Charge transfer with three strictly correlated electrons on 7 sites of a square lattice

A finite lattice model has three electrons, at most one per site. The sites are A (0,0), B (0,1), C (4,0), D (4,1), E (5,1), F (4,2), G (5,2):

  A       C
  B       D E
          F G

The softened Coulomb pair energy 200/√(r² + 2) is rounded to w = 115, 100, 82, 76, 47, 46, 43, 38, 38, 36 at squared distances r² = 1, 2, 4, 5, 16, 17, 20, 25, 26, 29. For 0 ≤ x ≤ 0.9 the mean occupations are ρ = A x, B 0.05, C 0.75, D 0.55, E 0.4, F 0.9 − x, G 0.35. A plan is a mixture of configurations (lists of occupied sites) with these means, and V(x) is the least mean repulsion of any plan.

The pair energies are
    B  C   D   E   F   G
A 115 47  46  38  43  36
B     46  47  38  46  38
C        115 100  82  76
D            115 115 100
E                100 115
F                    115

Lower bounds. For a potential u on the sites, let c be the least of repulsion minus summed u over the 35 configurations. Averaging over a plan gives V(x) ≥ c + Σ u_i ρ_i(x), a line of slope u_A − u_F. Each u below is optimal at the stated x, and a configuration that attains c is in brackets.
1. At x = 0, u = (0, 3, 109, 157, 127, 139, 118) has c = 182 − 275 = −93 (ADG) and Σuρ = 385.45 − 139x, so V ≥ 292.45 − 139x.
2. At x = 0.9, u = (1, 0, 119, 133, 110, 97, 84) has c = 208 − 253 = −45 (ACD) and Σuρ = 323.1 − 96x, so V ≥ 278.1 − 96x.
3. Lines 1 and 2 cross at x ≈ 0.33, where u = (0, 1, 109, 140, 110, 114, 93) has c = 172 − 223 = −51 (ACF) and Σuρ = 337.95 − 114x, so V ≥ 286.95 − 114x.
4. Lines 1 and 3 cross at x = 0.22, where u = (0, 3, 109, 141, 111, 123, 102) has c = 182 − 243 = −61 (ADG) and Σuρ = 350.25 − 123x, so V ≥ 289.25 − 123x.
5. Lines 2 and 3 cross at x ≈ 0.49, where u = (0, 1, 109, 132, 110, 106, 93) has c = 172 − 215 = −43 (ACF) and Σuρ = 326.35 − 106x, so V ≥ 283.35 − 106x.
6. Lines 3 and 4 cross at x ≈ 0.26, where u = (0, 2, 109, 140, 110, 115, 94) has c = 172 − 224 = −52 (ACF) and Σuρ = 339.25 − 115x, so V ≥ 287.25 − 115x.
7. Lines 2 and 5 cross at x ≈ 0.53, where u = (0, 1, 116, 132, 110, 99, 86) has c = 172 − 215 = −43 (ACF) and Σuρ = 322.85 − 99x, so V ≥ 279.85 − 99x.
8. Lines 2 and 7 cross at x ≈ 0.58, where u = (1, 0, 119, 133, 111, 98, 85) has c = 185 − 231 = −46 (ACE) and Σuρ = 324.75 − 97x, so V ≥ 278.75 − 97x.

Upper bounds. At both ends, and wherever the highest line changes, a plan attains it:
x = 0: 0.25 CDF + 0.25 CFG + 0.2 CEF + 0.2 DEF + 0.05 BDG + 0.05 CDG costs 0.25·312 + 0.25·273 + 0.2·282 + 0.2·330 + 0.05·185 + 0.05·291 = 292.45.
Lines 1 and 4, x = 3.2/16 = 0.2: 0.4 CEF + 0.25 CDF + 0.2 ADG + 0.05 BDG + 0.05 CDG + 0.05 CFG costs 0.4·282 + 0.25·312 + 0.2·182 + 0.05·185 + 0.05·291 + 0.05·273 = 264.65.
Lines 4 and 6, x = 2/8 = 0.25: 0.4 CEF + 0.25 ADG + 0.2 CDF + 0.1 CDG + 0.05 BCF costs 0.4·282 + 0.25·182 + 0.2·312 + 0.1·291 + 0.05·174 = 258.5.
Lines 6 and 3, x = 0.3: 0.35 CEF + 0.2 ADG + 0.15 CDF + 0.15 CDG + 0.1 ACF + 0.05 BDE costs 0.35·282 + 0.2·182 + 0.15·312 + 0.15·291 + 0.1·172 + 0.05·200 = 252.75.
Lines 3 and 5, x = 3.6/8 = 0.45: 0.3 CDG + 0.25 ACF + 0.2 CEF + 0.15 ADE + 0.05 ADG + 0.05 BDE costs 0.3·291 + 0.25·172 + 0.2·282 + 0.15·199 + 0.05·182 + 0.05·200 = 235.65.
Lines 5 and 7, x = 3.5/7 = 0.5: 0.3 CDG + 0.25 ACF + 0.25 ADE + 0.15 CEF + 0.05 BCG costs 0.3·291 + 0.25·172 + 0.25·199 + 0.15·282 + 0.05·160 = 230.35.
Lines 7 and 8, x = 1.1/2 = 0.55: 0.3 CDG + 0.25 ACF + 0.25 ADE + 0.1 CEF + 0.05 ACG + 0.05 BCE costs 0.3·291 + 0.25·172 + 0.25·199 + 0.1·282 + 0.05·159 + 0.05·184 = 225.4.
Lines 8 and 2, x = 0.65: 0.3 CDG + 0.25 ACF + 0.25 ADE + 0.1 ACE + 0.05 ACG + 0.05 BCE costs 0.3·291 + 0.25·172 + 0.25·199 + 0.1·185 + 0.05·159 + 0.05·184 = 215.7.
x = 0.9: 0.3 ACG + 0.25 ACD + 0.25 ADE + 0.1 ACE + 0.05 BCE + 0.05 CDG costs 0.3·159 + 0.25·208 + 0.25·199 + 0.1·185 + 0.05·184 + 0.05·291 = 191.7.
Mixing neighbouring plans attains it in between, so V is exact throughout. Its greatest sag below its end-to-end chord is 6.43, and relative to that the largest gap was 44% with 2 lines, 5.2% with 3 or 4, 2.7% with 5 or 6 and 1.0% with 7.

At a kink two potentials are optimal, so their difference stops a combination of counts n from fluctuating:
x | slope | in every optimal plan
0.2 | −139 → −123 | n(ABC) = 1
0.25 | −123 → −115 | n(AC) − 7n(FG) = −6
0.3 | −115 → −114 | n(BFG) = 1
0.45 | −114 → −106 | n(DF) = 1
0.5 | −106 → −99 | n(C) − n(FG) = 0
0.55 | −99 → −97 | 2n(C) + n(ADE) = 3
0.65 | −97 → −96 | n(EFG) = 1
For any bias b between −139 and −123, V(x) − bx is least at x = 0.2.